When does the finite-range well r⁶(1 − r) first bind in the s wave? Pointwise and averaged bounds

Take H = −∇² − g v(r) (ħ = 1, mass ½) in the continuum in three dimensions, with v(r) = r⁶(1 − r) for r < 1 and v = 0 beyond. Bound states with ℓ = 0 appear at g = g₁, g₂, …. Write the radial function at zero energy as f, and bound g₁ by iterating from f₀ = 1. Compare the start 1 − r/2, and the case of ℓ = 1.

Bounds are rounded outwards (lower ones down, upper ones up), and Temple's parameter ρ is rounded down. Errors and gaps come from the printed numbers.

Let h = Gf be the bounded solution of −h″ − 2h′/r = v f on r ≤ 1 with h′(1) = −h(1), which joins on to the radial function 1/r outside. G has a positive kernel and eigenvalues 1/gⱼ, so g₁ lies between the extremes of f/Gf for any positive f (Collatz–Wielandt). Put fₙ₊₁ = Gfₙ.

v f₀ = r⁶ − r⁷
f₁ = 1/72 − r⁸/72 + r⁹/90
f₀/f₁ has its minimum 1/(1/72) = 72 at r = 0, and has its maximum 1/(1/90) = 90 at r = 1. Indeed f₀ − 72f₁ = r⁸(5 − 4r)/5 ≥ 0.
v f₁ = r⁶/72 − r⁷/72 − r¹⁴/72 + r¹⁵/40 − r¹⁶/90
f₂ = 157/881280 − r⁸/5184 + r⁹/6480 + r¹⁶/19584 − r¹⁷/12240 + r¹⁸/30780
f₁/f₂ has its minimum (1/72)/(157/881280) = 12240/157 ≈ 77.962 at r = 0, and has its maximum (1/90)/(37/261630) = 2907/37 ≈ 78.568 at r = 1.

G is symmetric, so aᵢ₊ⱼ = ∫₀¹ r² v fᵢ fⱼ dr depends only on i + j, and each aₖ/aₖ₊₁ is a Rayleigh quotient above g₁.
a₀ = 1/9 − 1/10 = 1/90 ≈ 0.01111111
a₁ = 1/648 − 1/720 − 1/1224 + 1/720 − 1/1710 = 37/261630 ≈ 0.0001414211, a₀/a₁ = 2907/37 ≈ 78.56757
a₂ = 3571/1977922800 ≈ 1.805429×10⁻⁶, a₁/a₂ = 279720/3571 ≈ 78.33100
a₃ ≈ 2.3051470×10⁻⁸, a₂/a₃ ≈ 78.32166
a₄ ≈ 2.9431946×10⁻¹⁰, a₃/a₄ ≈ 78.32126

Temple's inequality needs a number ρ ≤ g₂. Here Tr G = ∫₀¹ r v dr = 1/72 ≈ 0.013889, so g₁ ≤ a₁/a₂ ≤ 78.34 gives g₂ ≥ 1/(1/72 − 1/78.34) ≥ 889. With ρ = 889, g₁ ≥ (ρaₖ₊₁ − aₖ)/(ρaₖ₊₂ − aₖ₊₁) if the numerator is positive, and k = 0 gives about 0.1146122/0.001463606. The row for fₙ gives the extremes of fₙ₋₁/fₙ, and then Temple's lower and Rayleigh's upper bound from the unrounded moments up to a₂ₙ, each pair with its relative gap.

iterate | least ratio | greatest | gap/g₁ | Temple | Rayleigh | gap/g₁
f₁ | 72.0 | 90.0 | 23% | 78.308 | 78.3310 | 0.029%
f₂ | 77.96 | 78.57 | 0.78% | 78.321216 | 78.321256 | 0.000051%

A validated node count gives 78.32123699 < g₁ < 78.32123700, and g₂ ≈ 1743. Measured from the middle of that interval, the last step divided the least ratio's error by 17 and Rayleigh's by 510.

Starting instead from f₀ = 1 − r/2:
v f₀ = r⁶ − 3r⁷/2 + r⁸/2
f₁ = 1/120 − r⁸/72 + r⁹/60 − r¹⁰/220
f₀/f₁ has an interior minimum just above 76 at r ≈ 0.93, and has its maximum 1/(1/120) = 120 at r = 0.
v f₁ = r⁶/120 − r⁷/120 − r¹⁴/72 + 11r¹⁵/360 − 7r¹⁶/330 + r¹⁷/220
f₂ = 6499/61395840 − r⁸/8640 + r⁹/10800 + r¹⁶/19584 − 11r¹⁷/110160 + 7r¹⁸/112860 − r¹⁹/83600
f₁/f₂ has its minimum (13/1980)/(9667/115117200) = 755820/9667 ≈ 78.186 at r = 1, and has its maximum (1/120)/(6499/61395840) = 511632/6499 ≈ 78.725 at r = 0.
a₀ = 1/9 − 1/5 + 5/44 − 1/48 = 31/7920 ≈ 0.003914141
a₁ = 1/1080 − 1/800 + 1/2640 − 1/1224 + 1/480 − 289/150480 + 1/1320 − 1/9240 = 13399/268606800 ≈ 0.00004988332, a₀/a₁ = 1051365/13399 ≈ 78.46593
a₂ ≈ 6.3686134×10⁻⁷, a₁/a₂ ≈ 78.32682
So a₁/a₂ gives g₁ ≤ 78.3269, an error of 0.0072% instead of 0.012%, and f₁/f₂ lies between 78.18 and 78.73, a gap of 0.70% instead of 0.78%.

For ℓ = 1, the radial function is r f, −h″ − 4h′/r = v f with h′(1) = −3h(1), and aᵢ₊ⱼ = ∫₀¹ r⁴ v fᵢ fⱼ dr. From f₀ = 1:
v f₀ = r⁶ − r⁷
f₁ = 1/216 − r⁸/88 + r⁹/108
f₀/f₁ has its minimum 1/(1/216) = 216 at r = 0, and has its maximum 1/(1/396) = 396 at r = 1. Indeed f₀ − 216f₁ = r⁸(27 − 22r)/11 ≥ 0.
v f₁ = r⁶/216 − r⁷/216 − r¹⁴/88 + 49r¹⁵/2376 − r¹⁶/108
f₂ = 307/17449344 − r⁸/19008 + r⁹/23328 + r¹⁶/26752 − 49r¹⁷/807840 + r¹⁸/40824
f₁/f₂ has its minimum (1/216)/(307/17449344) = 80784/307 ≈ 263.14 at r = 0, and has its maximum (1/396)/(43/4740120) = 11970/43 ≈ 278.37 at r = 1.
a₀ = 1/11 − 1/12 = 1/132 ≈ 0.007575758
a₁ = 1/2376 − 1/2592 − 1/1672 + 49/47520 − 1/2268 = 43/1580040 ≈ 0.00002721450, a₀/a₁ = 11970/43 ≈ 278.3721
a₂ = 1811/18145179360 ≈ 9.980612×10⁻⁸, a₁/a₂ = 493812/1811 ≈ 272.6737
a₃ ≈ 3.668087×10⁻¹⁰, a₂/a₃ = 7839819/28813 ≈ 272.0931
a₄ ≈ 1.348432×10⁻¹², a₃/a₄ ≈ 272.0261
Tr G = 1/216 ≈ 0.0046296 and g₁ ≤ a₁/a₂ ≤ 272.7 allow ρ = 1038. Temple's quotient at f₂ is about (2.80941×10⁻⁷)/(1.03286×10⁻⁹), so the moments give 272.002 ≤ g₁ ≤ 272.0261, while f₁/f₂ lies between 263.1 and 278.4. These gaps are 0.0089% and 5.6% of the node count's g₁ ≈ 272.02.